Eleven strictly correlated electrons in a Gaussian dot with a super-Gaussian core

In the continuous plane, eleven electrons have a density ρ that is the sum of a part ∝ exp(−r³), holding 4, and a part ∝ exp(−r²/9), holding 7. Pairs at distance d repel with w = 1/d. V is the least mean repulsion of any plan, a joint distribution of the 11 positions with density ρ.

Bounds on V and on integrals are rounded outwards (lower ones down, upper ones up), and percentages come from the printed numbers unless stated otherwise. The tangent's constant term is rounded down.

For a closed-form bound, project each position stereographically to a unit vector X in three dimensions, with r = 1.1 on the equator. Then 1/d = cc′/|X − X′| for c² = 2.2/(1.21 + r²). By its tangent in |X − X′|² near 1.5², 1/|X − X′| is at least 0.7037 + 0.2963 X·X′. The pair sums are squares of Σc and ΣcX less self-terms, and a mean square is at least the squared mean. With ∫ρc ≥ 8.699, ∫ρc² ≤ 8.111 and |∫ρcX| ≥ 0.49, this gives V ≥ ½[0.7037(8.699² − 8.111) + 0.2963(0.49² − 8.111)] ≥ 22.6.

Upper bounds. The mean number N(r) within r is 1, 2, … at r = 0.445, 0.649, 0.834, 1.04, 1.31, 1.74, 2.24, 2.76, 3.36, 4.18. Cut ρ into 2200 thin annuli of equal weight, deal them into 200 equally likely configurations, optimize each one's angles and rotate it at random. Placing electrons at N(r) = t, 1 + t, 2 + t, … for 0 < t < 1 gives V ≤ 24.6549, the zigzag t, 2 − t, 2 + t, 4 − t, 4 + t, … gives 24.5551, and annealing the deal gives 24.5187 (7 s).

Lower bounds. Suppose w ≥ g = u(r) + u(r′) + Σ_{l≤L} K_l(r, r′) cos lθ at all radii and mutual angles θ, where each kernel K_l is positive semidefinite. Summed over all pairs and self-pairs, its term is a sum of squared multipole moments, which average at least those of ρ (zero for l > 0). So V ≥ 10∫ρu + ½∬ρρK₀ − ½Σ∫ρK_l(r, r). A semidefinite program finds g in 20 radial splines, and interval arithmetic checks it everywhere, lowering it slightly where needed. Gaps to the best plan are relative to its repulsion:
L | unknowns | V ≥ | gap | time | g at r = r′ = 1.5
0 | 210 | 19.0220 | 22% | 4 s | 0.333
1 | 420 | 23.1968 | 5.4% | 6 s | 0.464 + 0.168 cos θ
2 | 630 | 24.2421 | 1.1% | 7 s | 0.531 + 0.258 cos θ + 0.061 cos 2θ
3 | 840 | 24.4738 | 0.18% | 8 s | 0.566 + 0.312 cos θ + 0.098 cos 2θ + 0.021 cos 3θ
4 | 1050 | 24.4912 | 0.11% | 9 s | 0.575 + 0.326 cos θ + 0.108 cos 2θ + 0.028 cos 3θ + 0.004 cos 4θ
6 | 1470 | 24.4924 | 0.11% | 13 s | 0.574 + 0.325 cos θ + 0.108 cos 2θ + 0.028 cos 3θ + 0.004 cos 4θ + 0.001 cos 5θ
Terms of g under 0.0005 in size are left out.

So 24.4924 ≤ V ≤ 24.5187. What follows is uncertified. In the best plan, multipole fluctuations account for 3% of the unrounded gap (l = 0), 9% (l = 1), 7% (l = 2), 6% (l = 3) and 3% (l = 4). The rest is any other l, w − g on the plan's pairs, and discretization.

The bound's derivative approximates the Kantorovich potential v = δV/δρ; a trap −v would balance the repulsion. The last three columns are averages over the best plan, for an electron at r and for the count within r:
r | N(r) | ρ | v − v(5.7) | r² × outward force | distance to nearest neighbour | count's variance
0.2 | 0.21 | 1.6 | 6.36 | 0.05 | 0.87 | 0.17
0.34 | 0.59 | 1.6 | 6.16 | 0.22 | 0.86 | 0.24
0.59 | 1.69 | 1.4 | 5.59 | 0.93 | 0.85 | 0.51
0.79 | 2.76 | 1.1 | 5.05 | 1.73 | 0.89 | 0.35
1 | 3.84 | 0.74 | 4.48 | 2.65 | 0.95 | 0.32
1.3 | 4.97 | 0.36 | 3.74 | 3.81 | 1.1 | 0.53
1.8 | 6.11 | 0.18 | 2.78 | 5.29 | 1.4 | 0.10
2.3 | 7.11 | 0.14 | 2.07 | 6.43 | 1.8 | 0.58
2.9 | 8.25 | 0.097 | 1.45 | 7.45 | 2.2 | 0.30
3.6 | 9.34 | 0.059 | 0.919 | 8.27 | 2.8 | 0.36
4.7 | 10.40 | 0.021 | 0.350 | 9.03 | 3.6 | 0.38
5.7 | 10.81 | 0.0067 | 0 | 9.41 | 4.4 | 0.15

How closely the rounded series for g follow w at r = r′ = 1.5 (rounded and not yet lowered, they can slightly exceed it):
θ | w | L = 1 | L = 2 | L = 4 | L = 6
15° | 2.554 | 0.626 | 0.833 | 1.005 | 1.004
30° | 1.288 | 0.609 | 0.785 | 0.909 | 0.907
45° | 0.871 | 0.583 | 0.713 | 0.782 | 0.779
60° | 0.667 | 0.548 | 0.630 | 0.654 | 0.653
75° | 0.548 | 0.507 | 0.545 | 0.548 | 0.548
90° | 0.471 | 0.464 | 0.470 | 0.471 | 0.470
105° | 0.420 | 0.421 | 0.411 | 0.419 | 0.417
120° | 0.385 | 0.380 | 0.372 | 0.384 | 0.383
150° | 0.345 | 0.319 | 0.338 | 0.345 | 0.345
180° | 0.333 | 0.296 | 0.334 | 0.333 | 0.332

Each program's dual is a relaxed pair distribution. In any plan 11 + 2⟨Σ_{i<j} cos lθ⟩ is a mean square, but these distributions need to keep it nonnegative only for l ≤ L:
l | L = 1 | L = 2 | L = 4 | L = 6 | plan
1 | 0.1 | 0.3 | 0.3 | 0.3 | 0.7
2 | −90 | 0.3 | 1.5 | 1.4 | 0.6
3 | 37 | −71 | 0.4 | 0.6 | 1.0
4 | 94 | 52 | 9 | 9 | 7
5 | −27 | 6 | 21 | 21 | 4
6 | −47 | 56 | 25 | 29 | 30

Some of the plan's configurations, as radii and angles from the outermost, with their repulsion before rounding:
3.7 at 0°, 3.5 at 78°, 3.1 at 285°, 2.7 at 149°, 2.6 at 217°, 1.1 at 37°, 1.1 at 327°, 0.91 at 107°, 0.82 at 257°, 0.75 at 181°, 0.14 at 17°: repulsion 24.9
4.4 at 0°, 3.8 at 86°, 3.1 at 283°, 2.5 at 153°, 2.2 at 218°, 1.4 at 40°, 1.2 at 331°, 0.90 at 106°, 0.75 at 263°, 0.63 at 181°, 0.24 at 20°: repulsion 24.7
4.8 at 0°, 4.1 at 95°, 2.9 at 286°, 2.4 at 160°, 1.9 at 224°, 1.6 at 45°, 1.2 at 338°, 0.95 at 109°, 0.66 at 271°, 0.58 at 183°, 0.31 at 32°: repulsion 24.5
5.9 at 0°, 3.6 at 92°, 3.4 at 273°, 2.0 at 151°, 1.9 at 215°, 1.6 at 37°, 1.5 at 328°, 0.81 at 97°, 0.75 at 268°, 0.49 at 181°, 0.37 at 5°: repulsion 24.3
5.1 at 0°, 4.6 at 112°, 2.7 at 290°, 2.5 at 178°, 1.9 at 55°, 1.5 at 235°, 1.2 at 349°, 1.1 at 119°, 0.54 at 289°, 0.50 at 183°, 0.42 at 51°: repulsion 24.3